Saturation field of competing exchange on the trellis lattice, J = (1, −1, 1)

Spins 1/2 sit on the infinite trellis lattice (3³.4²). Its 2D cell has two sites (A1, A2), and A1(1,0) is A1 shifted by (1,0) cells. Each cell's five bonds form three symmetry classes:
class 1, J₁ = 1: A1–A1(1,0), A2–A2(1,0) (making chains)
class 2, J₂ = −1: A1–A2, A1–A2(1,0) (making chains)
class 3, J₃ = 1: A1–A2(0,1) (making dimers)
H = Σ J Sᵢ·Sⱼ − h Σ Sᶻᵢ counts each bond once, with ħ = 1. Bound h*, the least h at which the fully polarized state is a ground state.

Bounds are rounded outwards (lower ones down, upper ones up), and a tiny safety margin can shift even round values. Gaps and percentages come from the printed bounds.

Let p₁, p₂, p₃ average the singlet projector Π = 1/4 − S·S by class, and n average ν = 1/2 − Sᶻ. A cell's energy exceeds the polarized state's by −2p₁ + 2p₂ − p₃ + 2hn. Since 0 ≤ Πᵢⱼ ≤ νᵢ + νⱼ, and the antiferromagnetic couplings sum to 3 at A1, h* ≤ 3.

Give a magnon, or one flipped spin, the amplitudes u = 1, −1 on A1, A2, changing sign with each step along the first axis. A bond's Π is then (Δu)²/2, and by class Σ(Δu)² is 2 × 2² = 8, 4 and 4. So h* ≥ (8 − 4 + 4)/(2 × 2) = 2.

Each of these optimized states lies below the polarized one for h under its entry, by interval arithmetic.
state | h* ≥
one magnon, with Bloch phases (151°, −105°) per cell | 2.124
14 unentangled spins, repeated by (3,1) (1,−2), with n = 0.06 | 1.985
one 14-site cluster, repeated by (3,1) (1,−2), with n = 0.02 | 2.113
one 14-site cluster joined by two 4-site gates, repeated by (3,1) (1,−2), with n = 0.02 | 2.114
A search for compact bound states of two, three or four magnons found none that beats one magnon.

Spread the coefficients of −2p₁ + 2p₂ − p₃ + 2hn over a cluster to make an operator W, perhaps with added terms whose weights cancel over equivalent places. If W ≥ 0, then summing its symmetry copies shows that no state lies below the polarized one, so h* ≤ h. Here are six of 50 clusters tried with tuned weights, each the best trade-off of bound and simplicity in its size range, except V, picked as a weaker contrast:
I, A1 with its five neighbours: A1, A2(0,1), A2, A2(1,0), A1(1,0), A1(−1,0)
II, A1 with its five neighbours and two further sites: A1, A2(0,1), A2, A2(1,0), A1(1,0), A1(−1,0), A1(2,0), A1(−2,0)
III, a triangle with six of its seven neighbours and one further site: A1, A2, A2(1,0), A1(0,−1), A1(1,−1), A2(1,−1), A1(1,0), A1(−1,0), A2(−1,0), A2(2,0)
IV, A1 with its five neighbours and six further sites: A1, A2(0,1), A2, A2(1,0), A1(1,0), A1(−1,0), A2(1,1), A2(−1,1), A2(−1,0), A2(2,0), A1(2,0), A1(−2,0)
V, a class-3 bond with four of its eight neighbours and six further sites: A1, A2(0,1), A2, A1(0,1), A2(1,0), A1(−1,1), A1(0,−1), A1(1,−1), A2(0,2), A2(−1,2), A2(1,−1), A1(−1,2)
VI, A1 with its five neighbours and eight further sites: A1, A2(0,1), A2, A2(1,0), A1(1,0), A1(−1,0), A2(1,1), A2(−1,1), A2(−1,0), A2(2,0), A1(2,0), A1(−2,0), A2(2,1), A2(−2,1)
The table has the best h at which a search by Newton's method certified each, to 0.001, with the number of free weights in brackets.
cluster | sites | equal weights | tuned weights | added pair terms | added three-site terms | gap relative to 2.124 | seconds
I | 6 | 3.710 | 2.305 (5) | 2.303 (9) | 2.297 (17) | 8.1% | 1
II | 8 | 4.096 | 2.264 (7) | 2.240 (17) | 2.230 (46) | 5.0% | 3
III | 10 | 3.792 | 2.234 (11) | 2.222 (35) | not run | 4.6% | 4
IV | 12 | 3.586 | 2.203 (14) | 2.186 (56) | not run | 2.9% | 9
V | 12 | 3.451 | 2.368 (6) | 2.309 (20) | not run | 8.7% | 9
VI | 14 | 3.262 | 2.191 (17) | not run | not run | 3.2% | 17

At h = 2.24, number the sites of III from 1 to 10 and share out these weights evenly:
Π, class 1, total −2: −0.907 over 1–7, 1–8; −0.473 over 2–3; −0.645 over 2–9, 3–10; 0.025 over 4–5
Π, class 2, total 2: 1.012 over 1–2, 1–3; 0.615 over 2–8, 3–7; 0.099 over 4–6, 5–6; 0.274 over 7–10, 8–9
Π, class 3, total −1: −1 over 2–4, 3–5
ν, total 4.48: 0.606 over 1; 1.999 over 2, 3; 0.832 over 4, 5; −0.026 over 6; 0.634 over 7, 8; 0.435 over 9, 10
With 1 to 6 flipped spins, W's lowest levels are 0.0022, 0.0018, 0.0071, 0.022, 0.18, 0.34, and no other sector of flipped spins goes below the least of them. Interval Cholesky factorization proves W ≥ 0.0018 outside the polarized state, where it vanishes, so h* ≤ 2.24. The table's 2.234 comes from a separate certificate at that h, with the weights tuned to seven decimals.

The best upper bound is the table's entry for IV with added pair terms, whose certificate isn't printed. So 2.124 ≤ h* ≤ 2.186. Cluster IV closes 93% of the distance from 3 to 2.124. No state tried beats the single magnon's 2.124, but the bounds leave room for one.